Delsarte–Yudin and Cohn–Woo three-point bounds for 77 particles on the sphere S¹² with the Riesz repulsion 1/r¹²

N = 77 classical particles lie on the unit sphere in ℝ¹³, and r is the chord between two. The energy E sums 1/r¹² over all 2926 pairs, and E₀ is its minimum.

Bounds are rounded outwards (lower ones down, upper ones up). The percentages that pairs and triples leave or close come from the printed bounds.

With t = x·y = 1 − r²/2, a pair has f(t) = 1/(2 − 2t)⁶. The zonal polynomials of S¹² are P₁ = t, P₂ = (13t² − 1)/12, P₃ = (5t³ − t)/4, P₄ = (85t⁴ − 30t² + 1)/56, … By the addition theorem, each structure factor S_k = 1 + (2/77) Σ_pairs P_k(t) is a sum of squares. For h = Σ c_k P_k,
E = 2964.5 c₀ − 38.5 h(1) + Σ_pairs (f − h) + 38.5 Σ_(k≥1) c_k S_k,
so E₀ ≥ 2964.5 c₀ − 38.5 h(1) if h ≤ f and c₁, c₂, … ≥ 0.

Where should h touch f? The uniform moments are ⟨t^j⟩ = 0, 1/13, 0, 1/65, … If S₁ to S_m vanished, a particle's 76 partners would have Σ t^j = 77⟨t^j⟩ − 1 = −1, 64/13, −1, 12/65, … up to j = m. Rule m, the Gauss or Radau quadrature for these sums, puts w partners at each root t of a polynomial. As f's derivatives are nonnegative, its Hermite interpolant there is an h ≤ f. Each has c_k ≥ 0, and proves E₀ ≥ 38.5 Σ w f. The last column is the rule's own 1 + Σ w P_(m+1)(t), which no real configuration can make negative. All entries are calculated from the unrounded t and w.
m | polynomial | t (w) | f(t) | lower bound | S_(m+1)
1 | 76t + 1 | −0.013 (76) | 0.01445 | 42.2 | −5.3
2 | (t + 1)(325t − 17) | −1 (4.73), 0.052 (71.27) | 0.0002441, 0.02157 | 59.2 | −4.6
3 | 273t² + 52t − 17 | −0.362 (26.32), 0.172 (49.68) | 0.002444, 0.04844 | 95.12 | 0.47
At m = 4 the rule needs w = −0.63 at t = −1. Rule 3 has S₅ = 1.6, S₆ = 1.2, S₇ = 0.71, S₈ = 0.93, S₉ = 1.1, and nothing negative up to k = 16, so by duality those degrees add nothing.

For an explicit h of degree 3, round the nodes to −0.35, −0.35, 0.15, 0.15 (doubled where h is tangent). Calculated unrounded and shown to 5 decimals, f's divided differences are
order 0: 0.00258, 0.00258, 0.04143, 0.04143
order 1: 0.01147, 0.0777, 0.29244
order 2: 0.13245, 0.42949
order 3: 0.59408
h = 0.00258 + 0.01147(t + 0.35) + 0.13245(t + 0.35)² + 0.59408(t + 0.35)²(t − 0.15)
= 0.0119 + 0.11458t + 0.45919t² + 0.59408t³
= 0.04723 + 0.2334 P₁ + 0.42387 P₂ + 0.47527 P₃.
Here f − h = (t + 0.35)²(t − 0.15)² f⁽⁴⁾(ξ)/24 ≥ 0, h(1) = 1.17977 and E₀ ≥ 94.5.

Could real particles follow rule 3? Call its shells A, B. The polynomials ℓ_a = Σ ℓ_ak P_k that are 1 on shell a and 0 on the others are 0.3217 − 1.872 P₁, 0.6783 + 1.872 P₁. Sums of their products would be uniform averages, so a pair in shell c, at t, would carry 77 Σ ℓ_ak ℓ_bk P_k(t)/n_k − ℓ_a(1)δ_bc − ℓ_b(1)δ_ac triangles with the other sides a and b, where n_k = 1, 13 counts harmonics. The table uses the unrounded t and ℓ.
ab on c | Gram determinant | count
AA on A | 0.511 | 3.549
AB on A | 0.753 | 21.773
BB on A | 0.788 | 27.905
AA on B | 0.753 | 11.537
AB on B | 0.788 | 14.786
BB on B | 0.922 | 33.892
The counts aren't all integers. About one particle, each of its B partners would see others at azimuthal cosines −0.404 (×14.786), 0.147 (×33.892), so (from the unrounded values) their structure factors on S¹¹ would start 0, 0, 0.17, 0.82, 1.55, 1.06.

For three distinct particles x, y, z let u = x·y, v = x·z, p = y·z − uv and q = (1 − u²)(1 − v²). The zonal polynomials of the azimuths about x become Q₀ = 1, Q₁ = p, Q₂ = (12p² − q)/11, Q₃ = (14p³ − 3pq)/11, Q₄ = (224p⁴ − 84p²q + 3q²)/143, Q₅ = (288p⁵ − 160p³q + 15pq²)/143, … Averaged over triples, M_k[i, j] = 75⟨u^i v^j Q_k⟩ + ⟨u^(i+j) (1 − u²)^k⟩ is positive semidefinite, by the same addition theorem, and the Gram determinant requires q ≥ p². A semidefinite program adds this up to total degree D, and interval arithmetic verifies its bound.
D | moments | nearest shells t (w) with w > 0.06, uncertified | lower bound | seconds
6 | 22 | −0.36 (26.3), 0.17 (49.7) | no gain | 0.2
8 | 40 | −0.36 (26.3), 0.17 (49.7) | no gain | 0.3
10 | 66 | −0.36 (26.3), 0.17 (49.7) | no gain | 0.6
12 | 101 | −0.36 (26.3), 0.17 (49.7) | no gain | 1.4

The best of 1000 numerical descents has, numerically, 40 kinds of site, with t from −0.574 to 0.289. Its verified energy gives 95.12 ≤ E₀ ≤ 101.29. Pairs alone leave 6.1% of the upper bound. Triples close 0% of that at D = 6, 0% at D = 8, 0% at D = 10 and 0% at D = 12, leaving 6.1%.